Ten quantum particles joined as a tree with six leaves: bounds from springs

Ten distinguishable particles of mass 1 move in the two-dimensional continuum at zero total momentum. They are bonded along 1–2, 1–3, 1–5, 1–6, 2–7, 2–10, 3–4, 7–8, 7–9, and H = Σpᵢ²/2mᵢ + Σ_bonds v(r), with ħ = 1. Bound the ground-state energy E for v = √r and v = r^(3/2).

Bounds are rounded outwards (lower ones down, upper ones up), and the constants in their formulas in the safe direction. Percentages come from the printed numbers.

If the kinetic energy is at least Σap², with each p conjugate to its bond, then E is at least the sum of the lowest levels e(a) of ap² + v. The naive split divides each particle's 1/2m equally among its bonds. Any springs kr²/2 on the bonds give a split that wastes nothing: if their ground state has ⟨r²⟩ = D on a bond, then a = kD²/2 and p = Σₗ⟨rₗ·r⟩pₗ/⟨r²⟩ (optimized Hall–Post). In the tables D, a and e are rounded down in turn, and sums count each bond of a row. For k = 1 the normal modes' z = ω² solve (z − 1)²(z³ − 7z² + 13z − 5)(z⁴ − 9z³ + 22z² − 14z + 2) = 0, and are 0.202, 0.519, 0.672, 1, 1, 2.31, 2.74, 4.17, 5.38, so Σω = ΣD ≈ 11.53.
bonds | naive a | D | a
1–2 | 1/8 + 1/6 = 7/24 | 1.165377 | 0.679051
1–3 | 1/8 + 1/4 = 3/8 | 1.228221 | 0.754263
1–5, 1–6 | 1/8 + 1/2 = 5/8 | 1.302170 | 0.847823
2–7 | 1/6 + 1/6 = 1/3 | 1.203363 | 0.724041
2–10 | 1/6 + 1/2 = 2/3 | 1.321053 | 0.872590
3–4 | 1/4 + 1/2 = 3/4 | 1.353240 | 0.915629
7–8, 7–9 | 1/6 + 1/2 = 2/3 | 1.326050 | 0.879204

For v = √r, scaling gives e(a) ≥ 1.51575 a^(1/5). The best springs obey k ∝ 1/D^(3/4), solved by iteration (0.09 s) and rounded.
bond | naive e | e at k = 1 | tuned k | D | a | e
1–2 | 1.184 | 1.40283 | 1 | 1.17570 | 0.69113 | 1.40779
1–3 | 1.245 | 1.43262 | 0.94 | 1.27057 | 0.75874 | 1.43432
1–5 (×2) | 1.379 | 1.46652 | 0.89 | 1.37708 | 0.84387 | 1.46515
2–7 | 1.216 | 1.42095 | 0.97 | 1.22848 | 0.73194 | 1.42404
2–10 | 1.397 | 1.47499 | 0.87 | 1.41028 | 0.86516 | 1.47247
3–4 | 1.431 | 1.48926 | 0.85 | 1.46374 | 0.91057 | 1.48761
7–8 (×2) | 1.397 | 1.47722 | 0.87 | 1.41860 | 0.87540 | 1.47594
Summing over bonds gives E ≥ 12.025 (naive), 13.10813 (k = 1) and 13.10841 (tuned k). Parabolas α + 0.271 kr²/2 that touch v lie above it, so envelope theory gives Σα + Σω ≤ 8.563 + 10.953 × √0.271, and E ≤ 14.265. A Gaussian with variances sD has ⟨H⟩ ≤ 2.7382/s + 10.450 s^(1/4), so E ≤ 13.186 at s = 1.04. Write it as exp(−ρ²/4s). Any function of this hyperradius ρ sees at most −0.60849∇² + 5.1270 √ρ in 18 dimensions, the operator that reproduces those terms, so E ≤ 13.174. On a tree, a product of two-body ground states has no cross terms, so E ≤ 9 e(1) ≤ 13.642, as e(1) ≤ 1.51576.
Thus 13.10841 ≤ E ≤ 13.174. Relative to the best upper bound, the three splits fall short by 8.7%, 0.50% and 0.50%, and the envelope misses by 8.3%. Tuning the springs closes under 1% of the gap left at k = 1.

For v = r^(3/2), scaling gives e(a) ≥ 1.88446 a^(3/7). The best springs obey k ∝ 1/D^(1/4), solved by iteration (0.1 s) and rounded.
bond | naive e | e at k = 1 | tuned k | D | a | e
1–2 | 1.111 | 1.596412 | 1 | 1.167905 | 0.682001 | 1.599380
1–3 | 1.237 | 1.669923 | 0.99 | 1.235871 | 0.756051 | 1.671619
1–5 (×2) | 1.540 | 1.755741 | 0.97 | 1.321259 | 0.846676 | 1.754723
2–7 | 1.176 | 1.640912 | 0.99 | 1.211018 | 0.725949 | 1.642764
2–10 | 1.583 | 1.777542 | 0.97 | 1.340177 | 0.871096 | 1.776237
3–4 | 1.665 | 1.814600 | 0.96 | 1.380016 | 0.914133 | 1.813329
7–8 (×2) | 1.583 | 1.783303 | 0.96 | 1.352572 | 0.878136 | 1.782375
Summing over bonds gives E ≥ 13.018 (naive), 15.577477 (k = 1) and 15.577525 (tuned k). Parabolas α + 1.52 kr²/2 that touch v lie above it, so envelope theory gives Σα + Σω ≤ 2.340 + 11.376 × √1.52, and E ≤ 16.366. A Gaussian with variances sD has ⟨H⟩ ≤ 2.84383/s + 16.9128 s^(3/4), so E ≤ 15.594 at s = 0.426. Functions of its hyperradius see at most −0.631963∇² + 1.95543 ρ^(3/2) in 18 dimensions, so E ≤ 15.591. On a tree, a product of two-body ground states has no cross terms, so E ≤ 9 e(1) ≤ 16.961, as e(1) ≤ 1.88447.
Thus 15.577525 ≤ E ≤ 15.591. Relative to the best upper bound, the three splits fall short by 17%, 0.087% and 0.086%, and the envelope misses by 5.0%. Tuning the springs closes under 1% of the gap left at k = 1.